Bounds from closed walks for the Hubbard model on the hyperhoneycomb lattice at n = 1

Spin-½ electrons move on an infinite three-dimensional lattice with sites A, B, C and D in each cell. Each cell's bonds, with the far end's cell offset in brackets, are of two types:
  α (zigzag chains): A–B, C–D, B–A(1,0,0), D–C(0,1,0)
  β (between chains): B–C, D–A(0,0,1)
Each site has three bonds.

  H = −Σ_bonds t T_ij + Σ_sites U d_i,

with T_ij = Σ_σ (c†_iσ c_jσ + h.c.), n_i = n_i↑ + n_i↓ and d_i = n_i↑ n_i↓. Here t = 1 and U = 10. There is n = 1 electron per site, and e is the ground-state energy per site. What do closed walks prove about e and ⟨d⟩?

Bounds are rounded outwards (lower ones down, upper ones up). Gaps come from the printed bounds, as does the percentage after “at least”, which is rounded down.

The Langer–Mattis bound. The lattice is bipartite, with A and C on one side and B and D on the other, so averaging over particle–hole conjugation makes every ⟨n_iσ⟩ = ½. Then b_iσ = (2n_i,−σ − 1)c_iσ has {b, b†} = 1 and ⟨{c, b†}⟩ = 0, so c and b obey Pauli's principle as two orbitals would. Since d = (c†b + b†c)/4 + n_σ/2, H is quadratic in them apart from U/4 per site, and a level ε of the hopping matrix gives the block [[ε, 1.25], [1.25, 0]] for each spin. Filling the negative levels gives
  e ≥ 2.5 − avg √(ε² + 6.25),
where avg is the mean over that matrix's spectrum. The Fermi sea in a staggered magnetic field ±Δ has ⟨d_i⟩ = ¼ − m_i², m_i being its staggered shift of ⟨n_i↑⟩. With |U|m² ≥ 2Δm − Δ²/|U|,
  e ≤ 2.5 + Δ²/10 − avg √(ε² + Δ²).

At wave vector k the levels solve ε⁴ − (6 + 2 cos k₁ + 2 cos k₂)ε² + 5 + 4 cos k₁ + 4 cos k₂ − 2 cos k₃ + 2 cos(k₁ + k₂) − 2 cos(k₁ − k₃) + 2 cos(k₁ − k₂) − 2 cos(k₂ − k₃) − 2 cos(k₁ + k₂ − k₃) = 0. Let w count the walks of j steps to each site. Then Σw², averaged over the start, is M_2j = avg ε^2j.
  From A (and likewise B, C and D), by j:
    1: 1 on B(−1,0,0), D(0,0,−1), B. Σw² = 3.
    2: 3 on A; 1 on A(−1,0,0), C(−1,0,0), C(0,0,−1), C, C(0,1,−1), A(1,0,0). Σw² = 15.
    3: 5 on B(−1,0,0), D(0,0,−1), B; 1 on B(−2,0,0), D(−1,−1,0), D(−1,0,−1), D(−1,0,0), D(0,−1,−1), D(0,−1,0), B(0,0,−1), D, B(0,1,−1), D(0,1,−1), D(1,0,−1), B(1,0,0). Σw² = 87.
    4: 15 on A; 7 on 6 sites; 1 on 24 sites. Σw² = 543.
    5: 29 on 3 sites; 9 on 12 sites; 2 on 10 sites; 1 on 28 sites. Σw² = 3563.
    6: 87 on A; 47 on 6 sites; 13 on A(0,−1,0), A(0,1,0); 12 on 16 sites; 11 on 6 sites; 3 on 4 sites; 2 on 12 sites; 1 on 40 sites. Σw² = 24315.
So M_2 = 3, M_4 = 15, M_6 = 87, M_8 = 543, M_10 = 3563 and M_12 = 24315.

In x = ε², the square root has negative even derivatives and positive odd ones. So Gauss's quadrature overestimates its mean, and Radau's, with an extra node at x = 0, underestimates it.
  One Gauss node, at M_2: e ≥ 2.5 − √(3 + 6.25) ≥ −0.5414.
  One Radau node, at M_4/M_2 = 5 with weight M_2²/M_4 = 0.6, and Δ = 4.7: 2.5 + 2.209 − (0.4) × 4.7 − (0.6)√(5 + 22.09) gives e ≤ −0.2938.
More nodes are zeros of the orthogonal polynomials P_(j+1) = εP_j − a_j P_(j−1), with a_j = 3, 2, 2, 2, 17/6, 197/102. Each sum is of weight × square root, and its bound is certified from unrounded values.
  Gauss, to M_6: x² − 7x + 6 = 0 at 1.00000 and 6.00000; 0.60000 × 2.69258 + 0.40000 × 3.50000 ≈ 3.01555, so e ≥ −0.5156.
  Radau, to M_8, Δ = 4.7: x² − 9x + 16 = 0 at 2.43845 and 6.56155; 0.25000 × 4.70000 + 0.46595 × 4.95262 + 0.28405 × 5.35271 ≈ 5.00311, so e ≤ −0.2941.
  Gauss, to M_10: 6x³ − 71x² + 215x − 102 = 0 at 0.58010, 4.09251 and 7.16072; 0.45625 × 2.61345 + 0.37753 × 3.21598 + 0.16622 × 3.66206 ≈ 3.01522, so e ≥ −0.5153.
  Radau, to M_12, Δ = 4.7: 51x³ − 702x² + 2714x − 2443 = 0 at 1.29057, 4.90138 and 7.57276; 0.16128 × 4.70000 + 0.38390 × 4.83535 + 0.35176 × 5.19532 + 0.10306 × 5.44635 ≈ 5.00311, so e ≤ −0.2941.
Walks of 16, 24 or 32 steps give −0.5153 ≤ e ≤ −0.2941, in <0.1 s. By Radau's rule the lower formula is at most −0.5152.

Anderson's bound instead spreads one cell of H − μN over equivalent terms of an operator h on the sites B001 C100 D100 A101 B101 C110, numbered from 1, and takes its lowest level over all particle numbers. Sites are named by position, so B100 is site B of cell (1,0,0). The best weights, at μ = 5.23, round to
  h = −4(T_14 + T_23 + T_36 + T_45)/4 − 2 T_34 + 3.2(d_1 + d_2 + d_5 + d_6)/4 + 36.8(d_3 + d_4)/2 − 2.21(n_1 + n_2 + n_5 + n_6)/4 − 18.71(n_3 + n_4)/2.
With 0, 1, 2, … electrons the lowest levels are about 0.00, −11.54, −20.00, −20.91, −21.81, −22.25, −22.711, −22.55, −22.42, −21.82, −21.22, −13.07, −1.84. The proved minimum gives e ≥ [−22.7113 + 5.23 × 4]/4 ≥ −0.4479.
Below, U varies, and the best bounds' gap is relative to |upper bound|.
U | Langer–Mattis | cluster | upper bound | gap
2.5 | −1.0768 | −1.2001 | −0.9243 | 16%
5 | −0.8061 | −0.8325 | −0.5556 | 45%
10 | −0.5153 | −0.4479 | −0.2941 | 52%
20 | −0.2866 | −0.2157 | −0.1491 | 45%
40 | −0.1482 | −0.1044 | −0.0748 | 40%
The cluster is better at U = 10, 20 and 40. At large U the two formulas tend to −6/|U| and −3/|U|.

At U = 10, a matrix-product state of bond dimension 120 on independent rods improves the upper bound to −0.2992, so at least 2% of the gap between the two 32-step bounds lies on the upper side. Thus −0.4479 ≤ e ≤ −0.2992. The lower bound comes from the cluster, as worked above. Since e is concave in U with slope ⟨d⟩, the chord to U = 20 gives ⟨d⟩ ≥ (−0.2157 + 0.2992)/10 ≥ 0.008, and that to U = 5 gives ⟨d⟩ ≤ (−0.2992 + 0.8061)/5 ≤ 0.102. Uncertified, the lower formula's slope is 0.039, and the best trial state has 0.027.